Order of two Bloch levels at Y in an orthorhombic lattice with space group Pma2

A particle in the infinite continuum has H = −∇² + V, with

V = −0.5 C₁ − 0.6 C₂ − 0.6 C₃ + 0.5 C₄
C₁ = cos y
C₂ = cos z
C₃ = sin x sin y
C₄ = cos y sin z

The coordinates are the phases bᵢ·r of the cell's reciprocal basis, so ∇² = ∂x² + 0.75∂y² + 1.25∂z², with energies in units of ħ²b₁²/2m. Reciprocal vectors G = (h, j, l) have integer entries, and |G|² = h² + 0.75j² + 1.25l².

At Bloch vector k = (0, 1/2, 0), sector A is even under (x, y, z) → (−x + π, y, z) and (−x, −y, z). Sector B is even under (−x + π, y, z), and odd under (x + π, −y, z). Bound their lowest levels, E_A and E_B, and Δ = E_B − E_A.

Bounds are rounded outwards (lower ones down, upper ones up). Percentages, and bounds on Δ for this V, come from the printed numbers.

Term by term V ≥ −(0.5×1 + 0.6×1 + 0.6×1 + 0.5×1) = −2.2, and subdividing the cell proves V ≥ v = −1.49.

Sector A has symmetrized waves of kinetic energy 0.1875, 1.1875, 1.4375, …, of which 13 are needed.

function | kinetic energy t | mean square
f₁ = cos(y/2) | 0.1875 | 1/2
f₂ = sin x sin(y/2) | 1.1875 | 1/4
f₃ = cos(y/2) cos z | 1.4375 | 1/4
f₄ = cos(y/2) sin z | 1.4375 | 1/4
f₅ = cos(3y/2) | 1.6875 | 1/2
f₆ = sin x sin(y/2) cos z | 2.4375 | 1/8
f₇ = sin x sin(3y/2) | 2.6875 | 1/4
f₈ = cos(3y/2) cos z | 2.9375 | 1/4
f₉ = cos(3y/2) sin z | 2.9375 | 1/4
f₁₀ = sin x sin(3y/2) cos z | 3.9375 | 1/8
f₁₁ = cos(y/2) cos 2z | 5.1875 | 1/4
f₁₂ = cos(y/2) sin 2z | 5.1875 | 1/4
f₁₃ = cos(3y/2) sin 2z | 6.6875 | 1/4

C₁f₁ = (1/2) f₁ + (1/2) f₅
C₂f₁ = f₃
C₃f₁ = (1/2) f₂ + (1/2) f₇
C₄f₁ = (1/2) f₄ + (1/2) f₉
Vf₁ = −0.25 f₁ − 0.3 f₂ − 0.6 f₃ + 0.25 f₄ − 0.25 f₅ − 0.3 f₇ + 0.25 f₉
C₁f₃ = (1/2) f₃ + (1/2) f₈
C₂f₃ = (1/2) f₁ + (1/2) f₁₁
C₃f₃ = (1/2) f₆ + (1/2) f₁₀
C₄f₃ = (1/4) f₁₂ + (1/4) f₁₃
Vf₃ = −0.3 f₁ − 0.25 f₃ − 0.3 f₆ − 0.25 f₈ − 0.3 f₁₀ − 0.3 f₁₁ + 0.125 f₁₂ + 0.125 f₁₃

So f₁ has energy θ = 0.1875 − 0.25 = −0.0625, and squared couplings (after normalization) w₂ = 0.3²/2 = 0.045, w₃ = 0.6²/2 = 0.18, w₄ = 0.25²/2 = 0.03125, w₅ = 0.25² = 0.0625, w₇ = 0.3²/2 = 0.045 and w₉ = 0.25²/2 = 0.03125. Orthogonal to f₁ and f₃, H ≥ t + v ≥ 1.1875 − 1.49 = −0.3025. So E = −0.547 is a lower bound if the Schur complement of H − E on f₁ and f₃ is nonnegative. Each other function lowers that by at most the product of its couplings over t + v − E, which leaves 1/2 × [[a, b], [b, c]], with
a = 0.4845 − 0.045/0.2445 − 0.03125/0.4945 − 0.0625/0.7445 − 0.045/1.7445 − 0.03125/1.9945 ≥ 0.1118
c = 0.86725 − 0.0225/1.4945 − 0.03125/1.9945 − 0.0225/2.9945 − 0.0528125/4.2445 − 0.0078125/5.7445 ≥ 0.8152
b = −0.3
As a > 0 and ac ≥ b², E_A ≥ −0.547. From above, f₁ + u f₃ has energy (−0.0625 − 0.6 u + 0.59375 u²)/(1 + 0.5 u²), and u = 0.43 gives E_A ≤ −0.192.

Sector B starts at t = 0.1875, 1.1875, 1.4375, …, of which 13 are needed.

function | t | mean square
g₁ = sin(y/2) | 0.1875 | 1/2
g₂ = sin x cos(y/2) | 1.1875 | 1/4
g₃ = sin(y/2) sin z | 1.4375 | 1/4
g₄ = sin(y/2) cos z | 1.4375 | 1/4
g₅ = sin(3y/2) | 1.6875 | 1/2
g₆ = sin x cos(y/2) cos z | 2.4375 | 1/8
g₇ = sin x cos(3y/2) | 2.6875 | 1/4
g₈ = sin(3y/2) sin z | 2.9375 | 1/4
g₉ = sin(3y/2) cos z | 2.9375 | 1/4
g₁₀ = sin x cos(3y/2) cos z | 3.9375 | 1/8
g₁₁ = sin(y/2) sin 2z | 5.1875 | 1/4
g₁₂ = sin(y/2) cos 2z | 5.1875 | 1/4
g₁₃ = sin(3y/2) sin 2z | 6.6875 | 1/4

C₁g₁ = −(1/2) g₁ + (1/2) g₅
C₂g₁ = g₄
C₃g₁ = (1/2) g₂ − (1/2) g₇
C₄g₁ = −(1/2) g₃ + (1/2) g₈
Vg₁ = 0.25 g₁ − 0.3 g₂ − 0.25 g₃ − 0.6 g₄ − 0.25 g₅ + 0.3 g₇ + 0.25 g₈
C₁g₄ = −(1/2) g₄ + (1/2) g₉
C₂g₄ = (1/2) g₁ + (1/2) g₁₂
C₃g₄ = (1/2) g₆ − (1/2) g₁₀
C₄g₄ = −(1/4) g₁₁ + (1/4) g₁₃
Vg₄ = −0.3 g₁ + 0.25 g₄ − 0.3 g₆ − 0.25 g₉ + 0.3 g₁₀ − 0.125 g₁₁ − 0.3 g₁₂ + 0.125 g₁₃

Here θ = 0.1875 + 0.25 = 0.4375, and w₂ = 0.3²/2 = 0.045, w₃ = 0.25²/2 = 0.03125, w₄ = 0.6²/2 = 0.18, w₅ = 0.25² = 0.0625, w₇ = 0.3²/2 = 0.045 and w₈ = 0.25²/2 = 0.03125. Keeping g₁ and g₄, with E = −0.394 below 1.1875 − 1.49:
a = 0.8315 − 0.045/0.0915 − 0.03125/0.3415 − 0.0625/0.5915 − 0.045/1.5915 − 0.03125/1.8415 ≥ 0.0972
c = 1.04075 − 0.0225/1.3415 − 0.03125/1.8415 − 0.0225/2.8415 − 0.0528125/4.0915 − 0.0078125/5.5915 ≥ 0.9847
b = −0.3
As a > 0 and ac ≥ b², E_B ≥ −0.394. From above, g₁ + u g₄ has energy (0.4375 − 0.6 u + 0.84375 u²)/(1 + 0.5 u²), and u = 0.43 gives E_B ≤ 0.308.

So far −0.202 ≤ Δ ≤ 0.855, which leaves the order open. Now let P project on a sector's n functions of least kinetic energy, listed above or not. Ritz's upper bound ignores the rest. Schur's lower bound keeps the couplings to them, but lowers V to −1.49 among them. Aronszajn's lowers W = V + 1.49 ≥ 0 to WP(PWP)⁻¹PW, and also bounds the second level, which Temple's inequality needs.

sector | n | Ritz (upper) | Schur | Aronszajn | Temple | (upper − best lower)/splitting | time
A | 1 | −0.06 | −0.66 | −0.54 | no bound | 109% | 6 ms
A | 4 | −0.23 | −0.41 | −0.38 | −0.59 | 34% | 4 ms
A | 10 | −0.3028 | −0.3122 | −0.3112 | −0.3273 | 1.9% | 5 ms
A | 22 | −0.30874 | −0.30969 | −0.30964 | −0.31281 | 0.20% | 6 ms
A | 51 | −0.3094874 | −0.3094950 | −0.3094948 | −0.3095496 | 0.0017% | 11 ms
B | 1 | 0.44 | −0.48 | −0.37 | no bound | 183% | 5 ms
B | 4 | 0.23 | −0.13 | −0.05 | −0.59 | 63% | 4 ms
B | 10 | 0.1399 | 0.1292 | 0.1299 | 0.0850 | 2.3% | 6 ms
B | 22 | 0.1337 | 0.1324 | 0.1325 | 0.1240 | 0.27% | 6 ms
B | 51 | 0.1326727 | 0.1326660 | 0.1326661 | 0.1325579 | 0.0015% | 16 ms

Hence 0.4421535 ≤ Δ ≤ 0.4421675, and A is lower. Among all the levels at this k (uncertified), E_A is band 1 and E_B is band 2.

First-order perturbation theory gives Δ = 0.5. Second order gives −0.0625 − 0.045/1 − 0.21125/1.25 − 0.0625/1.5 − 0.045/2.5 − 0.03125/2.75 ≈ −0.3475 for A, which is provably too low, by about 8.6% of |Δ|. For B it gives 0.4375 − 0.045/1 − 0.21125/1.25 − 0.0625/1.5 − 0.045/2.5 − 0.03125/2.75 ≈ 0.1525, which is provably too high, by about 4.5% of |Δ|.

With λV in place of V, second order predicts Δ ≈ 0.5 λ.

λ | predicted | certified Δ
−1 | −0.500 | [−0.443, −0.442]
0.25 | 0.125 | [0.124, 0.125]
0.5 | 0.250 | [0.243, 0.244]
1 | 0.500 | [0.442, 0.443]
2 | 1.00 | [0.596, 0.597]
4 | 2.00 | [0.562, 0.563]